Delsarte–Yudin bounds for 12 particles on the sphere S⁵ with the flat-topped repulsion exp(−(r/1.2)⁴)

N = 12 classical particles lie on the unit sphere in ℝ⁶, and r is the chord between two. The energy E sums exp(−(r/1.2)⁴) over all 66 pairs, and E₀ is its minimum. Particles may coincide.

Bounds are rounded outwards (lower ones down, upper ones up). Gaps and the slack on the trial come from the printed bounds.

Write exp(−(r/1.2)⁴) as f(t), with t = x·y = 1 − r²/2. The zonal polynomials of S⁵ are P₁ = t, P₂ = (6t² − 1)/5, P₃ = (8t³ − 3t)/5, P₄ = (80t⁴ − 48t² + 3)/35, P₅ = (24t⁵ − 20t³ + 3t)/7, … By the addition theorem, each structure factor S_k = 1 + (1/6) Σ_pairs P_k(t) is a sum of squares. For h = Σ c_k P_k,
E = 72 c₀ − 6 h(1) + Σ_pairs (f − h) + 6 Σ_(k≥1) c_k S_k,
so E₀ ≥ 72 c₀ − 6 h(1) if h ≤ f and c₁, c₂, … ≥ 0. Numerically f = 0.249 + 0.591 P₁ + 0.431 P₂ − 0.0247 P₃ − 0.197 P₄ − 0.0866 P₅ + 0.0146 P₆ + … The negative P₃ term rules out h = f.

Linear programs find h, and interval arithmetic proves h ≤ f. The dual optimum (uncertified) gives a particle w partners at each contact point t, and its first negative S_k shows the least degree worth trying next.
degree | t (w) with w ≥ 0.01 | f(t) | lower bound | next S_k ≤ −0.002 (k ≤ 14) | seconds
1 | −0.091 (11) | 0.101 | 6.64 | S₂ = −1.1 | 0.04
2 | −1 (0.59), −0.075 (10.1), 1 (0.35) | 0.0004, 0.108, 1 | 8.587 | – | 0.02

The best of 300 descents has, numerically, the same distances around every particle. Its pairs lie at t = −1 (×6), 0 (×60), where f = 0.0004456, 0.1453. Its S_k start 0, 0, 0, 2.9, 0, 1.5. Its verified energy gives 8.587 ≤ E₀ ≤ 8.721. Random positions average 16.430, so the correlation energy (the amount that the upper bound saves) is 7.709. Relative to the correlation energy, the gap is 27% at degree 1 and 1.7% at 2.

A short certificate is exactly
h = 0.20259 + 0.4998 P₁ + 0.2976 P₂,
with h ≤ f proved on 11 subintervals. It has h(1) = 0.99999 against f(1) = 1, so E₀ ≥ 8.586. Its slack on the trial is 0.135. From unrounded values, the S_k supply under 0.1% of that. The table shares out the rest, assigning the trial's pairs to the nearest local minimum of f − h.
t | P₁, P₂ | f | h | pairs | share of slack
−1 | −1, 1 | 0.00045 | 0.00039 | 6 | 0.2%
−0.075 | −0.075, −0.193 | 0.10761 | 0.10759 | 60 | 99.8%
1 | 1, 1 | 1.00000 | 0.99999 | 0 | 0%

The same h gives E₀ ≥ 0.101295N² − 0.499995N for every N.
N | lower | trial's sites × occupancy | upper
10 | 5.129 | 10×1 | 5.427
11 | 6.756 | 11×1 | 7.009
12 | 8.586 | 12×1 | 8.721
13 | 10.618 | 1×2 + 11×1 | 11.005
14 | 12.853 | 7×2 | 13.082